A Bose mixture of 3 + 5 particles with masses 1 and 2

In the 3D continuum (ħ = 1), 3 bosons A of mass 1 and 5 bosons B of mass 2 attract through −g/r, with g = 3 for AA, 2 for BB and 1 for AB. Bound the lowest energy E at zero total momentum.

Final and intermediate bounds are rounded outwards (lower ones down, upper ones up). Gaps come from the printed bounds.

1. Sharing the kinetic energy. Give like pairs k = (pᵢ − pⱼ)/2, and unlike ones, with i in A, k = xpᵢ − ypⱼ, where x + y = 1. Each k is conjugate to its pair's separation, so if the kinetic energy is Σ ak², H is a sum of hydrogen atoms, each at least −g²/(4a). Let S and S′ be each species' sum of p², and ±Q its total momentum. Then Σ k² is (3S − Q²)/4 over AA, (5S′ − Q²)/4 over BB, and 5x²S + 3y²S′ + 2xyQ² over AB. Matching the kinetic energy fixes the three a. The best x below comes from a scan.
x = 1/2: (21/64)(3S − Q²)/4 + (5/64)(5S′ − Q²)/4 + (13/64)(5S/4 + 3S′/4 + Q²/2) = S/2 + S′/4,
so E ≥ −(3·3²/(21/64) + 10·2²/(5/64) + 15·1²/(13/64))/4 = −15200/91 ≥ −167.1.
x = 2/3: (2/13)(3S − Q²)/4 + (2/13)(5S′ − Q²)/4 + (9/52)(20S/9 + S′/3 + 4Q²/9) = S/2 + S′/4,
so E ≥ −(3·3²/(2/13) + 10·2²/(2/13) + 15·1²/(9/52))/4 = −3133/24 ≥ −130.6.
x = 5/8: (229/1156)(3S − Q²)/4 + (161/1156)(5S′ − Q²)/4 + (52/289)(125S/64 + 27S′/64 + 15Q²/32) = S/2 + S′/4,
so E ≥ −(3·3²/(229/1156) + 10·2²/(161/1156) + 15·1²/(52/289))/4 ≥ −126.8.

2. Local energy. For ψ > 0, E is at least the least Hψ/ψ (Barta). Take a product of e^(−cr) over pairs, with c = μg and μ the reduced mass. Every 1/r cancels, each pair leaves −c²/(2μ), and each angle leaves −w cos θ, with w the product of the corner's two c over its mass. Maximize each triangle's three angles together. With unit vectors eᵢ along the opposite sides, taken round the triangle, Σ wᵢ cos θᵢ = w₁w₂w₃(Σ 1/wᵢ² − |Σ eᵢ/wᵢ|²)/2. Drop the square, unless one 1/w outweighs the other two: then the maximum is on a line, the two larger w less the smallest. Here c = 3/2 for AA, 2 for BB and 2/3 for AB, and the pairs leave −3·(9/4) − 10·2 − 15·(1/3) = −127/4.
One triangle AAA: w = 9/4, 9/4, 9/4 give at most 3·(9/4)/2 = 3.375
15 triangles AAB: w = 1, 1, 2/9 give at most 1 + 1 − 2/9 ≤ 1.778
30 triangles ABB: w = 4/9, 2/3, 2/3 give at most ((2/3)·(2/3)/(4/9) + (2/3)·(4/9)/(2/3) + (2/3)·(4/9)/(2/3))/2 ≤ 0.9445
Ten triangles BBB: w = 2, 2, 2 give at most 3·2/2 = 3
So E ≥ −127/4 − 3.375 − 15·1.778 − 30·0.9445 − 10·3 ≥ −120.2.

3. Product states. Any state bounds E from above, by −V²/(4T) after the best dilation, where V is its attraction and T its kinetic energy less the centre of mass's. N particles of mass m add N(1/m − 1/13)⟨p²⟩/2 to T. Clouds from e^(−ar) and e^(−br) have ⟨1/r₁₂⟩ = ab(a² + 3ab + b²)/(a + b)³, which is 5a/8 at a = b. For e^(−ar²/2) and e^(−br²/2) it's 2√(ab/(π(a + b))). T is 18/13 of an A's ⟨p²⟩ plus 55/52 of a B's.
With A in e^(−2r) and B in e^(−3r), T = (18/13)·4 + (55/52)·9 = 783/52 and V = 9·5·2/8 + 20·5·3/8 + 15·2·3·(2² + 3·2·3 + 3²)/5³ = 71.07. So E ≤ −71.07²/(4·(783/52)) ≤ −83.8.
With A in e^(−5r²/2) and B in e^(−11r²/2), T = 1.5·((18/13)·5 + (55/52)·11) = 2895/104 and V = (2/√π)(9·√(5/2) + 20·√(11/2) + 15·√(55/16)) ≥ 100.36. So E ≤ −100.36²/(4·(2895/104)) ≤ −90.4.

Result: −120.2 ≤ E ≤ −90.4. Relative to the trial state's total binding, 90.4, the gaps are 84.8% (shared kinetic energy at x = 1/2), 44.5% (shared kinetic energy at x = 2/3), 40.3% (shared kinetic energy at x = 5/8) and 33.0% (local energy). Alone, each species' energy is at least −N²(N − 1)mg²/16 (Hall–Post), or −81/8 − 50 in all, so mixing gains at least 30.2.

Second case. 3 bosons A of mass 1 and 5 bosons B of mass 2 attract through −g/r, with g = 1 for AA, 1 for BB and 4 for AB.

1. Sharing the kinetic energy.
x = 1/2: (21/64)(3S − Q²)/4 + (5/64)(5S′ − Q²)/4 + (13/64)(5S/4 + 3S′/4 + Q²/2) = S/2 + S′/4,
so E ≥ −(3·1²/(21/64) + 10·1²/(5/64) + 15·4²/(13/64))/4 = −30000/91 ≥ −329.7.
x = 2/3: (2/13)(3S − Q²)/4 + (2/13)(5S′ − Q²)/4 + (9/52)(20S/9 + S′/3 + 4Q²/9) = S/2 + S′/4,
so E ≥ −(3·1²/(2/13) + 10·1²/(2/13) + 15·4²/(9/52))/4 = −8827/24 ≥ −367.8.

2. Local energy. Here c = 1/2 for AA, 1 for BB and 8/3 for AB, and the pairs leave −3·(1/4) − 10·(1/2) − 15·(16/3) = −343/4.
One triangle AAA: w = 1/4, 1/4, 1/4 give at most 3·(1/4)/2 = 0.375
15 triangles AAB: w = 4/3, 4/3, 32/9 give at most ((32/9)·(4/3)/(4/3) + (32/9)·(4/3)/(4/3) + (4/3)·(4/3)/(32/9))/2 ≤ 3.806
30 triangles ABB: w = 64/9, 4/3, 4/3 give at most ((64/9)·(4/3)/(4/3) + (64/9)·(4/3)/(4/3) + (4/3)·(4/3)/(64/9))/2 ≤ 7.237
Ten triangles BBB: w = 1/2, 1/2, 1/2 give at most 3·(1/2)/2 = 0.75
So E ≥ −343/4 − 0.375 − 15·3.806 − 30·7.237 − 10·0.75 ≥ −367.9.

3. Product states. T is 18/13 of an A's ⟨p²⟩ plus 55/52 of a B's.
With A in e^(−6r) and B in e^(−7r), T = (18/13)·36 + (55/52)·49 = 5287/52 and V = 3·5·6/8 + 10·5·7/8 + 60·6·7·(6² + 3·6·7 + 7²)/13³ ≥ 297.02. So E ≤ −297.02²/(4·(5287/52)) ≤ −216.9.
With A in e^(−3r²/2) and B in e^(−2r²), T = 1.5·((18/13)·3 + (55/52)·4) = 327/26 and V = (2/√π)(3·√(3/2) + 10·√2 + 60·√(12/7)) ≥ 108.74. So E ≤ −108.74²/(4·(327/26)) ≤ −235.0.

Result: −329.7 ≤ E ≤ −235.0. Relative to the trial state's total binding, 235.0, the gaps are 40.3% (shared kinetic energy at x = 1/2), 56.5% (shared kinetic energy at x = 2/3) and 56.6% (local energy). Alone, each species' energy is at least −N²(N − 1)mg²/16 (Hall–Post), or −9/8 − 25/2 in all, so mixing gains at least 221.3.

Third case. 3 bosons A of mass 1 and 5 bosons B of mass 2 attract through −g/r, with g = 1 for AA, 3 for BB and 1 for AB.

1. Sharing the kinetic energy.
x = 1/2: (21/64)(3S − Q²)/4 + (5/64)(5S′ − Q²)/4 + (13/64)(5S/4 + 3S′/4 + Q²/2) = S/2 + S′/4,
so E ≥ −(3·1²/(21/64) + 10·3²/(5/64) + 15·1²/(13/64))/4 = −28096/91 ≥ −308.8.
x = 2/3: (2/13)(3S − Q²)/4 + (2/13)(5S′ − Q²)/4 + (9/52)(20S/9 + S′/3 + 4Q²/9) = S/2 + S′/4,
so E ≥ −(3·1²/(2/13) + 10·3²/(2/13) + 15·1²/(9/52))/4 = −4147/24 ≥ −172.8.
x = 3/4: (7/108)(3S − Q²)/4 + (19/108)(5S′ − Q²)/4 + (13/81)(45S/16 + 3S′/16 + 3Q²/8) = S/2 + S′/4,
so E ≥ −(3·1²/(7/108) + 10·3²/(19/108) + 15·1²/(13/81))/4 ≥ −162.9.

2. Local energy. Here c = 1/2 for AA, 3 for BB and 2/3 for AB, and the pairs leave −3·(1/4) − 10·(9/2) − 15·(1/3) = −203/4.
One triangle AAA: w = 1/4, 1/4, 1/4 give at most 3·(1/4)/2 = 0.375
15 triangles AAB: w = 1/3, 1/3, 2/9 give at most ((1/3)·(1/3)/(2/9) + (1/3)·(2/9)/(1/3) + (1/3)·(2/9)/(1/3))/2 ≤ 0.4723
30 triangles ABB: w = 4/9, 1, 1 give at most 1 + 1 − 4/9 ≤ 1.556
Ten triangles BBB: w = 9/2, 9/2, 9/2 give at most 3·(9/2)/2 = 6.75
So E ≥ −203/4 − 0.375 − 15·0.4723 − 30·1.556 − 10·6.75 ≥ −172.4.

3. Product states. T is 18/13 of an A's ⟨p²⟩ plus 55/52 of a B's.
With A in e^(−4r) and B in e^(−9r), T = (18/13)·16 + (55/52)·81 = 5607/52 and V = 3·5·4/8 + 30·5·9/8 + 15·4·9·(4² + 3·4·9 + 9²)/13³ ≥ 226.63. So E ≤ −226.63²/(4·(5607/52)) ≤ −119.0.
With A in e^(−r²/2) and B in e^(−5r²/2), T = 1.5·(18/13 + (55/52)·5) = 1041/104 and V = (2/√π)(3·√(1/2) + 30·√(5/2) + 15·√(5/6)) ≥ 71.368. So E ≤ −71.368²/(4·(1041/104)) ≤ −127.2.

Result: −162.9 ≤ E ≤ −127.2. Relative to the trial state's total binding, 127.2, the gaps are 143% (shared kinetic energy at x = 1/2), 35.8% (shared kinetic energy at x = 2/3), 28.1% (shared kinetic energy at x = 3/4) and 35.5% (local energy). Alone, each species' energy is at least −N²(N − 1)mg²/16 (Hall–Post), or −9/8 − 225/2 in all, so mixing gains at least 13.5.